Casimir bounds for a Heisenberg magnet in a field on an infinite decorated chain of three sites per cell

Site i has spin sᵢ and spin vector Sᵢ (ħ = 1). H is the sum of h over all shifts of the site numbers by multiples of 3. Enclose the ground-state energy per cell, e₀, for
  h = 2S₁·S₂ + 2S₁·S₄ + S₁·S₅ + S₂·S₃ + S₂·S₄ + S₃·S₆ − 5(S₁ᶻ + S₂ᶻ + S₃ᶻ), with spin 1/2 on site 1; 1 on sites 2 and 3

Bounds are rounded outwards (lower ones down, upper ones up). Percentages come from the rounded numbers as printed.

Giving each term its own lowest eigenvalue, e₀ ≥ −22. Larger blocks can do better, and the addition of angular momenta solves some of them. Translates of a term count as the same term.

If the spins of two groups of sites add up to p ≥ q, the scalar product of their spin vectors is at least −q(p + 1). Two groups of sites whose spins add up to p and q have, at total spin S, a scalar product of at least [S(S+1) − p(p+1) − q(q+1)]/2. When a block's field μ equals one of its allowed values of S, S(S+1)/2 − μS is least there. Allowing single bonds to take shares of the field, write h as the sum of the left sides in
  S₄·S₁ ≥ −(1/2)·(3/2) = −3/4
  S₄·S₁ − (S₁ + S₄)ᶻ ≥ (2 − 2·(3/4))/2 − 1 = −3/4
  S₄·S₂ ≥ −(1/2)·2 = −1
  2[S₁·S₂ − (3/2)(S₁ + S₂)ᶻ] ≥ 2[(15/4 − 3/4 − 2)/2 − 9/4] = −7/2
  S₁·S₅ ≥ −1
  S₂·S₃ − 2(S₂ + S₃)ᶻ ≥ (6 − 2·2)/2 − 4 = −3
  (1/2)[S₆·S₃ − (S₃ + S₆)ᶻ] ≥ (1/2)[(2 − 2·2)/2 − 1] = −1
  (1/2)[S₆·S₃ − 2(S₃ + S₆)ᶻ] ≥ (1/2)[(6 − 2·2)/2 − 4] = −3/2
The shared terms add up: 1 + 1 = 2 for S₁·S₄; −1·2 − 2·(3/2) = −5 for S₁ᶻ; −2·(3/2) − 1·2 = −5 for S₂ᶻ; −1·2 − (1/2)·2 − (1/2)·4 = −5 for S₃ᶻ; 1/2 + 1/2 = 1 for S₃·S₆. So e₀ ≥ −25/2 = −12.5.

Allowing stars (a site with some of its neighbours), write h as the sum of the left sides in
  (22/25)[S₄·S₁ − (S₁ + S₄)ᶻ] ≥ (22/25)[(2 − 2·(3/4))/2 − 1] = −33/50
  (1/5)[S₄·S₂ − (3/2)(S₂ + S₄)ᶻ] ≥ (1/5)[(15/4 − 3/4 − 2)/2 − 9/4] = −7/20
  (6/5)[S₁·S₂ − (3/2)(S₁ + S₂)ᶻ] ≥ (6/5)[(15/4 − 3/4 − 2)/2 − 9/4] = −21/10
  (11/25)[S₁·S₅ − (3/2)(S₁ + S₅)ᶻ] ≥ (11/25)[(15/4 − 3/4 − 2)/2 − 9/4] = −77/100
  (1/2)[S₂·S₃ − 2(S₂ + S₃)ᶻ] ≥ −3/2
  (1/2)[S₆·S₃ − 2(S₃ + S₆)ᶻ] ≥ −3/2
  (14/25)S₄·(S₁ + S₂ + S₅ + S₇ + S₈) ≥ −(14/25)·(1/2)·5 = −7/5
  (6/25)[S₂·(S₁ + S₄) − (S₁ + S₂ + S₄)ᶻ] ≥ (6/25)[(2 − 2·2)/2 − 1] = −12/25
  (1/2)[S₆·(S₃ + S₅) − 2(S₃ + S₅ + S₆)ᶻ] ≥ (1/2)[(6 − 2 − 6)/2 − 4] = −5/2
Here 22/25 + (14/25)·2 = 2 for S₁·S₄; −(22/25)·2 − (1/5)·(3/2) − (6/5)·(3/2) − (11/25)·(3/2) − (6/25)·2 = −5 for S₁ᶻ; 1/5 + 14/25 + 6/25 = 1 for S₂·S₄; −(1/5)·(3/2) − (6/5)·(3/2) − (11/25)·(3/2) − (1/2)·2 − 6/25 − (1/2)·2 = −5 for S₂ᶻ; 6/5 + 14/25 + 6/25 = 2 for S₁·S₂; 11/25 + 14/25 = 1 for S₁·S₅; 1/2 + 1/2 = 1 for S₂·S₃, S₃·S₆; −(1/2)·2 − (1/2)·4 − (1/2)·4 = −5 for S₃ᶻ. So e₀ ≥ −11.26.

Over all pairs of a group with total spin S, Σ Sᵢ·Sⱼ = [S(S+1) − Σ sᵢ(sᵢ+1)]/2. Allowing fully connected groups, write h as the sum of the left sides in
  (1/2)[S₆·(S₃ + S₅) − 2(S₃ + S₅ + S₆)ᶻ] ≥ −5/2
  (1/2)[S₆·(S₃ + S₅) − 3(S₃ + S₅ + S₆)ᶻ] ≥ (1/2)[(12 − 2 − 6)/2 − 9] = −7/2
  S₁·S₂ + S₁·S₄ + S₂·S₄ − (S₁ + S₂ + S₄)ᶻ ≥ (2 − 2·(3/4) − 2)/2 − 1 = −7/4
  (1/2)[S₁·S₄ + S₁·S₅ + S₄·S₅ − (S₁ + S₄ + S₅)ᶻ] ≥ (1/2)[(2 − 2·(3/4) − 2)/2 − 1] = −7/8
  (1/2)[S₁·S₄ + S₁·S₅ + S₄·S₅ − 2(S₁ + S₄ + S₅)ᶻ] ≥ (1/2)[(6 − 2·(3/4) − 2)/2 − 4] = −11/8
Here 1/2 + 1/2 = 1 for S₃·S₆, S₂·S₃, S₁·S₅; −(1/2)·4 − (1/2)·6 = −5 for S₃ᶻ; −(1/2)·2 − (1/2)·3 − 1 − 1/2 − (1/2)·2 = −5 for S₂ᶻ; 1 + 1/2 + 1/2 = 2 for S₁·S₂, S₁·S₄; −1·2 − (1/2)·2 − (1/2)·4 = −5 for S₁ᶻ. So e₀ ≥ −10. Allowing bipartite blocks (two groups with every bond between them) gains nothing.

For an upper bound, take the state, repeated every six sites, with
  S₇ and S₄ + S₈ + S₁₁ (spin 5/2) coupled to spin 2 up, with scalar product −7/4 and ⟨S₄ᶻ⟩ = 7/15, ⟨S₇ᶻ⟩ = −1/3, ⟨S₈ᶻ⟩ = ⟨S₁₁ᶻ⟩ = 14/15
  S₃ᶻ = S₆ᶻ = 1
In a group of sites at its largest spin p, Sᵢ acts as sᵢ/p times the group's spin, and an inner bond gives sᵢsⱼ. The moments follow from a rule: if spins p and q are coupled to total spin S with Sᶻ = S, the first has the mean z component [S(S+1) + p(p+1) − q(q+1)]/(2S + 2). A bond between separate factors of the state gives ⟨Sᵢᶻ⟩⟨Sⱼᶻ⟩. Two cells give e₀ ≤ [2·(−7/10) + 2·(−1/3)·(7/15) − 7/10 + 14/15 + (14/15)·(7/15) + 1 + 2·(7/15)·(14/15) + 2·(−7/20) + 1/2 + 14/15 + (14/15)·(−1/3) + 1 − 5·4]/2 = −7987/900 ≤ −8.8744.

Hence −10 ≤ e₀ ≤ −8.8744, a gap of 13% of the trial energy's depth below the spectrum's mean (at 0). A ring of 9 sites, which the trial state does not fit, gives −8.756 (uncertified).